A ladder of bounds on the lowest ¹A₁g, ³Eu and ¹Eu levels of He₄⁶⁺ (square, R = 1.25 bohr)

Two electrons move in the continuum around fixed nuclei: He(1), He(2), He(3) and He(4) go round a square of side R, where R = 1.25. In atomic units Ĥ = h₁ + h₂ + 1/r₁₂, with h = −∇²/2 − 2/r_He(1) − 2/r_He(2) − 2/r_He(3) − 2/r_He(4). Energies omit the nuclear repulsion, 4·4/1.25 + 2·4/1.768 ≈ 17.325. The point group is D4h, with He(1) at (0.88, 0, 0), He(2) at (0, 0.88, 0), He(3) at (−0.88, 0, 0) and He(4) at (0, −0.88, 0). In each of the sectors ¹A₁g (totally symmetric), ³Eu (transforming like x) and ¹Eu, the levels are E₀ ≤ E₁ ≤ …, with each multiplet counted once. Enclose E₀.

Bounds are rounded outwards (lower ones and ρ down, upper ones up). Percentage gaps come from the printed numbers.

The simplest bound unites the centres. With the hydrogen-like g_A = −∇²/2 − 8/r_A, h = (1/4)g_He(1) + (1/4)g_He(2) + (1/4)g_He(3) + (1/4)g_He(4), so dropping the repulsion and filling each g's shells gives at least −64 for singlets (1s²) and −40 for triplets (1s 2s). The states of h below −1.57 are counted by the eigenvalues above 1 of its Birman–Schwinger kernel. Expanding that in 2024 Sturmians, with a bound on the rest, shows that eigenvalue number 29 is at most 0.956, so there are only 28: 5×a₁g + 5×eu + 2×b₁g + 3×a₂u + 2×b₂g + 2×eg + b₂u + b₁u. Gaussian orbitals |i⟩ approximate those, and 2×eu + 2×a₁g + b₂g + eg more allow for correlation. Bounds on their residuals prove h ≥ Σ eᵢ|i⟩⟨i| − 1.57(1 − P), where P projects on all 37. These are the main ones used below, with their radius about the centre of charge and their e:

orbital | √⟨r²⟩ | e
1a₁g | 0.909 | −7.296
1eu | 1.10 | −5.902
1b₁g | 1.24 | −4.607
2a₁g | 1.7 | −3.539
3a₁g | 1.8 | −3.001
2eu | 2.2 | −2.770
3eu | 2.1 | −2.227

¹A₁g has 7·8/2 (a₁g⊗a₁g) + 7·8/2 (eu⊗eu) + 2·3/2 (b₁g⊗b₁g) + 3·4/2 (a₂u⊗a₂u) + 3·4/2 (b₂g⊗b₂g) + 3·4/2 (eg⊗eg) + 1·2/2 (b₂u⊗b₂u) + 1·2/2 (b₁u⊗b₁u) = 79 configurations. ³Eu has 7·7 (a₁g⊗eu) + 7·2 (eu⊗b₁g) + 7·3 (eu⊗b₂g) + 3·3 (a₂u⊗eg) + 3·1 (eg⊗b₂u) + 3·1 (eg⊗b₁u) = 99 configurations. ¹Eu has 7·7 (a₁g⊗eu) + 7·2 (eu⊗b₁g) + 7·3 (eu⊗b₂g) + 3·3 (a₂u⊗eg) + 3·1 (eg⊗b₂u) + 3·1 (eg⊗b₁u) = 99 configurations. Without repulsion a configuration has its bare energy, the sum of its e. A state with an electron outside P is only known to lie above −7.296 − 1.57 = −8.866, a ceiling on every bound from these orbitals. Bazley's projection restores part of the repulsion: by Cauchy–Schwarz, 1/r₁₂ is at least the operator that is (Q r₁₂ Q)⁻¹ on a set Q of configurations and 0 elsewhere, so that replacement lowers every level.

Alone in Q, a configuration is lifted by 1/⟨r₁₂⟩, which is less than its true ⟨1/r₁₂⟩, while the others stay at their bare energies. The lowest few are:

sector | configuration | bare | ⟨r₁₂⟩ | bare + 1/⟨r₁₂⟩ | ⟨1/r₁₂⟩
¹A₁g | (1a₁g)² | −7.296 − 7.296 = −14.592 | 1.183 | −13.75 | 1.09
¹A₁g | (1eu)² | −5.902 − 5.902 = −11.804 | 1.377 | −11.08 | 1.09
¹A₁g | 1a₁g 2a₁g | −7.296 − 3.539 = −10.835 | 1.731 | −10.26 | 0.833
¹A₁g | 1a₁g 3a₁g | −7.296 − 3.001 = −10.297 | 1.849 | −9.76 | 0.671
³Eu | 1a₁g 1eu | −7.296 − 5.902 = −13.198 | 1.564 | −12.56 | 0.719
³Eu | 1eu 1b₁g | −5.902 − 4.607 = −10.509 | 1.759 | −9.94 | 0.650
³Eu | 1a₁g 2eu | −7.296 − 2.770 = −10.066 | 2.270 | −9.63 | 0.519
³Eu | 1a₁g 3eu | −7.296 − 2.227 = −9.523 | 2.138 | −9.06 | 0.558
¹Eu | 1a₁g 1eu | −7.296 − 5.902 = −13.198 | 1.065 | −12.26 | 1.24
¹Eu | 1eu 1b₁g | −5.902 − 4.607 = −10.509 | 1.285 | −9.73 | 1.12
¹Eu | 1a₁g 2eu | −7.296 − 2.770 = −10.066 | 2.257 | −9.62 | 0.575
¹Eu | 1a₁g 3eu | −7.296 − 2.227 = −9.523 | 2.130 | −9.05 | 0.593

With Q made of all configurations of the lowest orbitals (28 s in all), each sector's first two levels are bounded as follows:

orbitals | size of Q in ¹A₁g | E₀ ≥ | E₁ ≥ | size of Q in ³Eu | E₀ ≥ | E₁ ≥ | size of Q in ¹Eu | E₀ ≥ | E₁ ≥
1 | 1 | −13.747 | −11.804 | 0 | −13.198 | −10.509 | 0 | −13.198 | −10.509
3 | 2 | −13.697 | −10.998 | 1 | −12.559 | −10.509 | 1 | −12.259 | −10.509
4 | 3 | −13.693 | −10.960 | 2 | −12.551 | −10.066 | 2 | −12.221 | −10.066
5 | 4 | −13.688 | −10.958 | 2 | −12.551 | −10.066 | 2 | −12.221 | −10.066
7 | 7 | −13.662 | −10.945 | 4 | −12.531 | −10.066 | 4 | −12.211 | −10.066
12 | 13 | −13.656 | −10.919 | 11 | −12.524 | −9.923 | 11 | −12.184 | −9.663
17 | 24 | −13.648 | −10.911 | 23 | −12.520 | −9.910 | 23 | −12.178 | −9.646
28 | 47 | −13.646 | −10.901 | 55 | −12.517 | −9.908 | 55 | −12.168 | −9.640
32 | 62 | −13.631 | −10.883 | 76 | −12.509 | −9.894 | 76 | −12.155 | −9.621
37 | 79 | −13.623 | −10.858 | 99 | −12.503 | −9.891 | 99 | −12.129 | −9.614

For a normalized ψ of K symmetrized correlated Gaussians, λ = ⟨Ĥ⟩ is an upper bound and r = (Ĥ − λ)ψ is the residual. If λ < ρ ≤ E₁, then (Ĥ − E₀)(Ĥ − ρ) ≥ 0, which gives Temple's E₀ ≥ λ − ‖r‖²/(ρ − λ). Even with half its kinetic energy, h is certified to stay above −9.4. So with T the electrons' kinetic energy and any s > 0, Ĥ + c ≥ (T + s)/2 for c = 18.8 + s/2. Dividing the product by Ĥ + c discounts the residual's short wavelengths, and gives the weighted bound E₀ ≥ λ − μ(ρ + c)/(ρ − λ) for a certified μ ≥ 2⟨r|(T + s)⁻¹|r⟩. Both norms are rounded up far enough to cover the rounding of λ.

¹A₁g has ρ = −10.858, s = 5 and c = 21.3:

K | λ | ‖r‖² | μ | Temple's bound | weighted bound | seconds
2 | −13.504 | 7.78 | 0.148 | −16.45 | −14.089 | 0.09
4 | −13.555 | 5.72 | 0.0616 | −15.68 | −13.794 | 0.2
8 | −13.5781 | 4.46 | 0.0220 | −15.22 | −13.6626 | 0.5
16 | −13.5860 | 1.77 | 0.00303 | −14.235 | −13.5976 | 1.4
32 | −13.58716 | 0.729 | 0.000364 | −13.855 | −13.58856 | 4.3
64 | −13.587298 | 0.259 | 3.13×10⁻⁵ | −13.6822 | −13.587418 | 13
128 | −13.5873095 | 0.0930 | 3.62×10⁻⁶ | −13.6214 | −13.5873234 | 46

In the last row ρ − λ = 2.7293095, so the weighted bound subtracts 3.62×10⁻⁶·10.442/2.7293095 ≤ 0.0000139.

³Eu has ρ = −9.891, s = 5 and c = 21.3:

K | λ | ‖r‖² | μ | Temple's bound | weighted bound | seconds
4 | −12.432 | 7.89 | 0.113 | −15.54 | −12.940 | 0.1
8 | −12.475 | 4.59 | 0.0348 | −14.26 | −12.629 | 0.3
16 | −12.4900 | 2.76 | 0.00839 | −13.56 | −12.5269 | 0.7
32 | −12.49351 | 1.33 | 0.00142 | −13.005 | −12.49974 | 2.1
64 | −12.494040 | 0.577 | 0.000146 | −12.716 | −12.494680 | 6.8
128 | −12.494087 | 0.191 | 2.74×10⁻⁵ | −12.5675 | −12.494208 | 17
256 | −12.4940964 | 0.102 | 2.93×10⁻⁶ | −12.5333 | −12.4941093 | 85

In the last row ρ − λ = 2.6030964, so the weighted bound subtracts 2.93×10⁻⁶·11.409/2.6030964 ≤ 0.0000129.

¹Eu has ρ = −9.614, s = 5 and c = 21.3:

K | λ | ‖r‖² | μ | Temple's bound | weighted bound | seconds
4 | −11.992 | 8.20 | 0.135 | −15.45 | −12.656 | 0.1
8 | −12.037 | 4.81 | 0.0494 | −14.03 | −12.276 | 0.3
16 | −12.0593 | 3.82 | 0.0136 | −13.63 | −12.1243 | 0.8
32 | −12.06427 | 1.52 | 0.00208 | −12.685 | −12.07420 | 1.6
64 | −12.06506 | 0.638 | 0.000264 | −12.326 | −12.06632 | 5.4
128 | −12.065163 | 0.313 | 3.11×10⁻⁵ | −12.193 | −12.065312 | 22
256 | −12.0651742 | 0.0950 | 4.01×10⁻⁶ | −12.1040 | −12.0651934 | 82

In the last row ρ − λ = 2.4511742, so the weighted bound subtracts 4.01×10⁻⁶·11.686/2.4511742 ≤ 0.0000192.

Here are the lower bounds together. In brackets is each one's gap to the best upper bound, relative to the ionization energy (the ion's ground energy, from a separate trial function, less this level's upper bound: −7.295 + 13.587 = 6.292 for ¹A₁g, −7.295 + 12.494 = 5.199 for ³Eu, −7.295 + 12.065 = 4.770 for ¹Eu).

method | ¹A₁g | ³Eu | ¹Eu
united centres | −64 (801%) | −40 (529%) | −64 (1089%)
bare | −14.592 (16%) | −13.198 (14%) | −13.198 (24%)
Bazley, one configuration | −13.747 (2.5%) | −12.559 (1.2%) | −12.259 (4.1%)
Bazley, 37 orbitals | −13.623 (0.57%) | −12.503 (0.17%) | −12.129 (1.3%)
Temple | −13.6214 (0.54%) | −12.5333 (0.75%) | −12.1040 (0.81%)
weighted | −13.5873234 (0.00022%) | −12.4941093 (0.00025%) | −12.0651934 (0.00040%)
E₀ ∈ | [−13.5873234, −13.5873095] | [−12.4941093, −12.4940964] | [−12.0651934, −12.0651742]

³Eu − ¹A₁g is in [1.0932002, 1.0932270], and the first row whose bound on ³Eu proves that order is "bare". ¹Eu − ¹A₁g is in [1.5221161, 1.5221492], and the first row whose bound on ¹Eu proves that order is "bare". Adding at least 17.325 for the centres puts ¹A₁g above 3.737, at least 7.737 above separated ground-state He⁺ + He⁺ + He²⁺ + He²⁺ (−2 − 2 = −4). Adding at least 17.325 for the centres puts ³Eu above 4.830, at least 8.830 above separated ground-state He⁺ + He⁺ + He²⁺ + He²⁺. The lowest triplet is ³Eu, as the same methods give ³B₁g ≥ −11.173, ³A₂g ≥ −11.067, ³A₂u ≥ −10.845 and at least −10.228 in every other sector. The last trial functions have these means, which are not bounds (Σ runs over the electrons, and equivalent centres are averaged):

state | kinetic energy | r₁₂ | 1/r₁₂ | Σ1/r_He(1)
¹A₁g | 3.754 | 1.32 | 0.932 | 2.284
³Eu | 5.024 | 1.63 | 0.687 | 2.276
¹Eu | 4.828 | 1.22 | 1.040 | 2.242